Onsager's bound for Db³⁺

In atomic units and in the continuum, 102 electrons around a fixed charge 105 have H = Σ (pᵢ²/2 − 105/rᵢ) + Σ 1/rᵢⱼ, with 5151 pairs. Bound the lowest energy E.

Final and intermediate bounds are rounded outwards (lower ones down, upper ones up), with their coefficients rounded in the safe direction. Gaps and percentages come from the printed numbers.

1. Bare shells. The repulsion is positive and can be dropped. The levels −11025/(2n²), with 2n² places each, fill as 2, 8, 18, 32, 42, so E ≥ −(11025/2)·(2 + 8/4 + 18/9 + 32/16 + 42/25) ≥ −53370.

2. Screened shells. Let v = δ/(e^(δr) − 1). Lowering the centrifugal 1/r² to v² + δv makes −105v solvable (Eckart), with levels −(105/n − nδ/2)²/2 for all ℓ < n. Once n²δ ≥ 210 a level counts as 0, which is higher. Their filled sum is at least
S = −(105 − δ/2)² − 4(105/2 − δ)² − 9(35 − 3δ/2)² − 16(105/4 − 2δ)² − 21(21 − 5δ/2)² = −53361 + 5355δ − 879δ²/4.
A cloud with potential Q(1/r − v) turns p²/2 − 105/r into Q/105 of the screened operator plus 1 − Q/105 of the bare one, and each is filled separately.

3. Onsager's inequality. The kernel (1 − e^(−μr))/r < 1/r is positive definite, and completing its square about a potential u(r)/r with u(0) = 0 gives Σ 1/rᵢⱼ ≥ Σ u(rᵢ)/rᵢ − ½∫(u′² + u″²/μ²)dr − 51μ. For u = Q(1 − rv) the integral term is Q²(δ + δ³/(5μ²))(15 − π²)/36, and (15 − π²)/36 < 1/7. The best μ/δ is near (2Q²/1785)^(1/3). Here and below, the rows show the best Q from a scan of integers, and a few others.
Q = 51, μ = 1.4δ: E ≥ (17/35)S − (18/35)·53370 − (2601/7 + 2601/(35·1.4²) + 102·1.4/2)δ ≥ −53370 + 2120δ − 106.8δ², at least −42850 for δ = 9.9.
Q = 76, μ = 1.9δ: E ≥ (76/105)S − (29/105)·53370 − (5776/7 + 5776/(35·1.9²) + 102·1.9/2)δ ≥ −53370 + 2908δ − 159.1δ², at least −40090 for δ = 9.1.
Q = 102, μ = 2.3δ: E ≥ (34/35)S − (1/35)·53370 − (10404/7 + 10404/(35·2.3²) + 102·2.3/2)δ ≥ −53370 + 3542δ − 213.5δ², at least −38680 for δ = 8.3.
Q = 105, μ = 2.3δ: E ≥ S − (11025/7 + 11025/(35·2.3²) + 102·2.3/2)δ ≥ −53370 + 3603δ − 219.8δ², at least −38610 for δ = 8.2.

4. A trial state. For this bound, take the filling 1s² 2p⁶ 2s² 3d¹⁰ 3s² 3p⁶ 4f¹⁴ 4s² 4p⁶ 4d¹⁰ 5g¹⁸ 5s² 5p⁶ 5d¹⁰ 5f⁶, which needn't be the atom's own. Average over determinants and drop exchange. By Newton's theorem each pair repels by at most ⟨1/r⟩ of its later member, so each subshell sees a point charge Z* and can be hydrogenic. Within a nodeless one there is a further factor 1 − C(4n, 2n)/16ⁿ, at most 5/8 for 1s, 0.73 for 2p, 0.78 for 3d, 0.81 for 4f and 0.83 for 5g. Some combination of hydrogenic 4f and 5f is orthogonal to the 4f already chosen, and serves as 5f with energy at most −Z*²/50; likewise for 2s, 3s, 3p, 4s, 4p, 4d, 5s, 5p and 5d.
1s²: Z* = 105 − 5/16 = 104.6875, energy −2·104.6875²/2 ≤ −10959
2p⁶: Z* = 105 − 2 − 2.5·0.73 = 101.175, energy −6·101.175²/8 ≤ −7677
2s²: Z* = 105 − 8 − 0.5 = 96.5, energy −2·96.5²/8 ≤ −2328
3d¹⁰: Z* = 105 − 10 − 4.5·0.78 = 91.49, energy −10·91.49²/18 ≤ −4650
3s²: Z* = 105 − 20 − 0.5 = 84.5, energy −2·84.5²/18 ≤ −793
3p⁶: Z* = 105 − 22 − 2.5 = 80.5, energy −6·80.5²/18 ≤ −2160
4f¹⁴: Z* = 105 − 28 − 6.5·0.81 = 71.735, energy −14·71.735²/32 ≤ −2251
4s²: Z* = 105 − 42 − 0.5 = 62.5, energy −2·62.5²/32 ≤ −244
4p⁶: Z* = 105 − 44 − 2.5 = 58.5, energy −6·58.5²/32 ≤ −641
4d¹⁰: Z* = 105 − 50 − 4.5 = 50.5, energy −10·50.5²/32 ≤ −796
5g¹⁸: Z* = 105 − 60 − 8.5·0.83 = 37.945, energy −18·37.945²/50 ≤ −518
5s²: Z* = 105 − 78 − 0.5 = 26.5, energy −2·26.5²/50 ≤ −28
5p⁶: Z* = 105 − 80 − 2.5 = 22.5, energy −6·22.5²/50 ≤ −60
5d¹⁰: Z* = 105 − 86 − 4.5 = 14.5, energy −10·14.5²/50 ≤ −42
5f⁶: Z* = 105 − 96 − 2.5 = 6.5, energy −6·6.5²/50 ≤ −5.0
The sum is −33152, and rounding up, E ≤ −33150.

Result: −38610 ≤ E ≤ −33150. Relative to the trial state's total binding, 33150, the gaps are 61.0% (no repulsion) and 16.5% (Onsager). Screening with Q = 105 closes 73.0% of the first gap.

Uncertified slack: at Q = 105 and δ = 8.2 the true one-particle levels are 1s² −5090, 2s² −981, 2p⁶ −976, 3s² −258, 3p⁶ −252, 3d¹⁰ −242, 4s² −49, 4p⁶ −44, 4d¹⁰ −35, 4f¹⁴ −20, 5s² −0.13, with 40 left near zero. They sum to about −23438, against S ≈ −24226, so step 2 loses 788. A numerical mean field with exchange gives −35124, which is 1974 below the trial bound. That leaves 2698 of the gap 5460 to Onsager's step and that estimate's own error.

Second case. Onsager's bound for Ds⁸⁺. 102 electrons around a fixed charge 110 have H = Σ (pᵢ²/2 − 110/rᵢ) + Σ 1/rᵢⱼ, with 5151 pairs.

1. Bare shells. The levels −6050/n², with 2n² places each, fill as 2, 8, 18, 32, 42, so E ≥ −6050·(2 + 8/4 + 18/9 + 32/16 + 42/25) ≥ −58570.

2. Screened shells. Their filled sum is at least
S = −(110 − δ/2)² − 4(55 − δ)² − 9(110/3 − 3δ/2)² − 16(55/2 − 2δ)² − 21(22 − 5δ/2)² = −58564 + 5610δ − 879δ²/4.

3. One kernel for everything. The kernel w = 1/r − v has a positive Fourier transform (Mathieu's inequality), and w(0) = δ/2. So the w-energy of 102 unit charges and a central −Q, self-energies included, isn't negative: Σ 1/rᵢⱼ ≥ QΣ w(rᵢ) − (102 + Q²)δ/4.
Q = 51: E ≥ (51/110)S − (59/110)·58570 − (102/4 + 2601/4)δ ≥ −58570 + 1925δ − 101.9δ², at least −49480 for δ = 9.4.
Q = 69: E ≥ (69/110)S − (41/110)·58570 − (102/4 + 4761/4)δ ≥ −58570 + 2303δ − 137.9δ², at least −48960 for δ = 8.4.
Q = 102: E ≥ (51/55)S − (4/55)·58570 − (102/4 + 10404/4)δ ≥ −58570 + 2575δ − 203.8δ², at least −50440 for δ = 6.3.

4. Onsager's inequality. The kernel (1 − e^(−μr))/r < 1/r is positive definite, and completing its square about a potential u(r)/r with u(0) = 0 gives Σ 1/rᵢⱼ ≥ Σ u(rᵢ)/rᵢ − ½∫(u′² + u″²/μ²)dr − 51μ. The best μ/δ is near (2Q²/1785)^(1/3).
Q = 51, μ = 1.4δ: E ≥ (51/110)S − (59/110)·58570 − (2601/7 + 2601/(35·1.4²) + 102·1.4/2)δ ≥ −58570 + 2120δ − 101.9δ², at least −47560 for δ = 10.
Q = 76, μ = 1.9δ: E ≥ (38/55)S − (17/55)·58570 − (5776/7 + 5776/(35·1.9²) + 102·1.9/2)δ ≥ −58570 + 2908δ − 151.9δ², at least −44660 for δ = 9.6.
Q = 102, μ = 2.3δ: E ≥ (51/55)S − (4/55)·58570 − (10404/7 + 10404/(35·2.3²) + 102·2.3/2)δ ≥ −58570 + 3542δ − 203.8δ², at least −43190 for δ = 8.7.
Q = 110, μ = 2.4δ: E ≥ S − (12100/7 + 12100/(35·2.4²) + 102·2.4/2)δ ≥ −58570 + 3699δ − 219.8δ², at least −43010 for δ = 8.4.

5. A trial state.
1s²: Z* = 110 − 5/16 = 109.6875, energy −2·109.6875²/2 ≤ −12031
2p⁶: Z* = 110 − 2 − 2.5·0.73 = 106.175, energy −6·106.175²/8 ≤ −8454
2s²: Z* = 110 − 8 − 0.5 = 101.5, energy −2·101.5²/8 ≤ −2575
3d¹⁰: Z* = 110 − 10 − 4.5·0.78 = 96.49, energy −10·96.49²/18 ≤ −5172
3s²: Z* = 110 − 20 − 0.5 = 89.5, energy −2·89.5²/18 ≤ −890
3p⁶: Z* = 110 − 22 − 2.5 = 85.5, energy −6·85.5²/18 ≤ −2436
4f¹⁴: Z* = 110 − 28 − 6.5·0.81 = 76.735, energy −14·76.735²/32 ≤ −2576
4s²: Z* = 110 − 42 − 0.5 = 67.5, energy −2·67.5²/32 ≤ −284
4p⁶: Z* = 110 − 44 − 2.5 = 63.5, energy −6·63.5²/32 ≤ −756
4d¹⁰: Z* = 110 − 50 − 4.5 = 55.5, energy −10·55.5²/32 ≤ −962
5g¹⁸: Z* = 110 − 60 − 8.5·0.83 = 42.945, energy −18·42.945²/50 ≤ −663
5s²: Z* = 110 − 78 − 0.5 = 31.5, energy −2·31.5²/50 ≤ −39
5p⁶: Z* = 110 − 80 − 2.5 = 27.5, energy −6·27.5²/50 ≤ −90
5d¹⁰: Z* = 110 − 86 − 4.5 = 19.5, energy −10·19.5²/50 ≤ −76
5f⁶: Z* = 110 − 96 − 2.5 = 11.5, energy −6·11.5²/50 ≤ −15
The sum is −37019, and rounding up, E ≤ −37010.

Result: −43010 ≤ E ≤ −37010. Relative to the trial state's total binding, 37010, the gaps are 58.3% (no repulsion), 32.3% (Onsager, one kernel) and 16.2% (Onsager). Screening with Q = 110 closes 72.2% of the first gap.

Uncertified slack: at Q = 110 and δ = 8.4 the true one-particle levels are 1s² −5597, 2s² −1086, 2p⁶ −1080, 3s² −290, 3p⁶ −284, 3d¹⁰ −273, 4s² −57, 4p⁶ −53, 4d¹⁰ −43, 4f¹⁴ −27, 5s² −0.50, with 40 left near zero. They sum to about −26101, against S ≈ −26946, so step 2 loses 845. A numerical mean field with exchange gives −39209, which is 2199 below the trial bound. That leaves 2956 of the gap 6000 to Onsager's step and that estimate's own error.